A Landau-level droplet of six bosons at L = 32 with Coulomb repulsion: bounds from smaller clusters

Six bosons in the plane are restricted to one Landau level, with orbitals of angular momentum 0, 1, 2, … and total angular momentum L = 32, which leaves 1,540 states. A pair of relative angular momentum m (even) has the energy V_m = (2m − 1)!!/(2m)!!, which is 1/r in the lowest level, scaled. Bound the least interaction energy E.

Bounds are rounded outwards (lower ones down, upper ones up), the certificate's constant down, and the first term of each S(x) up. Gaps come from the printed numbers.

The energy is Σ V_m n_m, where n_m ≥ 0 is the mean number of pairs with that m, so conditions on the n_m bound it from below. The m of the 15 pairs sum to 6/2 times the part of L that isn't in the centre of mass, so Σ m n_m ≤ 6·32/2 = 96, a mean m ≤ 32/5. The optimum, on the convex hull of V_m, is n₆ = 12 and n₈ = 3, with V₆ = 231/1024 and V₈ ≈ 0.1964, so E ≥ 12·(231/1024) + 3·0.1964 → 3.29.

The guiding-centre structure factor at wave number √x is a mean square. Averaged over directions, that says S(x) = 3 exp(x/2) + Σ n_m L_m(x) ≥ 0, with Laguerre's L_m. With the first term rounded up, that optimum has S(0.5) ≈ 3.86 + 12·(−0.504) + 3·(−0.498) ≈ −3.7. Imposing it at 19 points up to x = 5 gives 3.71, at n₂ ≈ 1.60, n₄ ≈ 8.50 and n₁₂ ≈ 4.90 (rounded afterwards). The rounded certificate is V_m ≥ 0.42 − 0.0213 m + 0.134 L_m(0.6) for m = 0, 2, …, 32, so E ≥ 15·0.42 − 0.0213·96 − 0.134·4.05 ≥ 3.71.

Clusters give another bound. Let e_k(M) be the least energy of k particles with angular momentum M. Any k of the six have the same energy per pair as the whole, and a mean internal M ≤ 32(k − 1)/5, so the lower convex hull of e_k over all M ≤ 32 bounds that energy. Only M near the mean are listed, but the hull also takes in the others, bounded by diagonalization or by the hull for k − 1.
k = 3, mean M ≤ 64/5: for M = 8 to 17, e₃ ≥ 0.9259, 0.8102, 0.8102, 0.7854, 0.6984, 0.6984, 0.6811, 0.6234, 0.6234, 0.6119. The hull rests on M = 12 and 15, so E ≥ (15/3)·[(11/15)·0.6984 + (4/15)·0.6234] ≥ 3.39.
k = 4, mean M ≤ 96/5: for M = 15 to 24, e₄ ≥ 1.672, 1.569, 1.569, 1.5241, 1.4919, 1.3977, 1.3977, 1.3721, 1.348, 1.2702. The hull rests on M = 16 and 20, so E ≥ (15/6)·[(1/5)·1.569 + (4/5)·1.3977] ≥ 3.57.
k = 5, mean M ≤ 128/5: for M = 21 to 30, e₅ ≥ 2.8069, 2.7548, 2.6842, 2.5985, 2.5203, 2.5203, 2.473, 2.4003, 2.3819, 2.2982. The hull rests on M = 25 and 30, so E ≥ (15/10)·[(22/25)·2.5203 + (3/25)·2.2982] ≥ 3.74.

From above, the best single configuration, in the orbitals 0¹ 4³ 10² (exponents are occupations), has n₀, n₂, …, n₁₄ ≈ 2.11, 3.96, 2.80, 1.53, 1.24, 1.18, 1.04, 0.80 and, from all its unrounded n_m, E ≤ 5.49. Diagonalization gives 0.004, 4.70, 2.76, 2.11, 1.72, 1.27, 0.78, 0.51 and E ≤ 3.92.
bound | largest matrix | E ≥ | gap/3.92 | time
pairs | 1 | 3.29 | 16% | –
pairs and S(x) | 1 | 3.71 | 5.4% | 5 ms
k = 3 | 33 | 3.39 | 14% | 10 ms
k = 4 | 225 | 3.57 | 8.9% | 60 ms
k = 5 | 831 | 3.74 | 4.6% | 0.5 s

For L = 29 to 34, the best of these methods, rerun at each L, put E in [3.93, 4.41], [3.86, 3.97], [3.79, 3.97], [3.74, 3.92], [3.68, 3.86], [3.63, 3.78].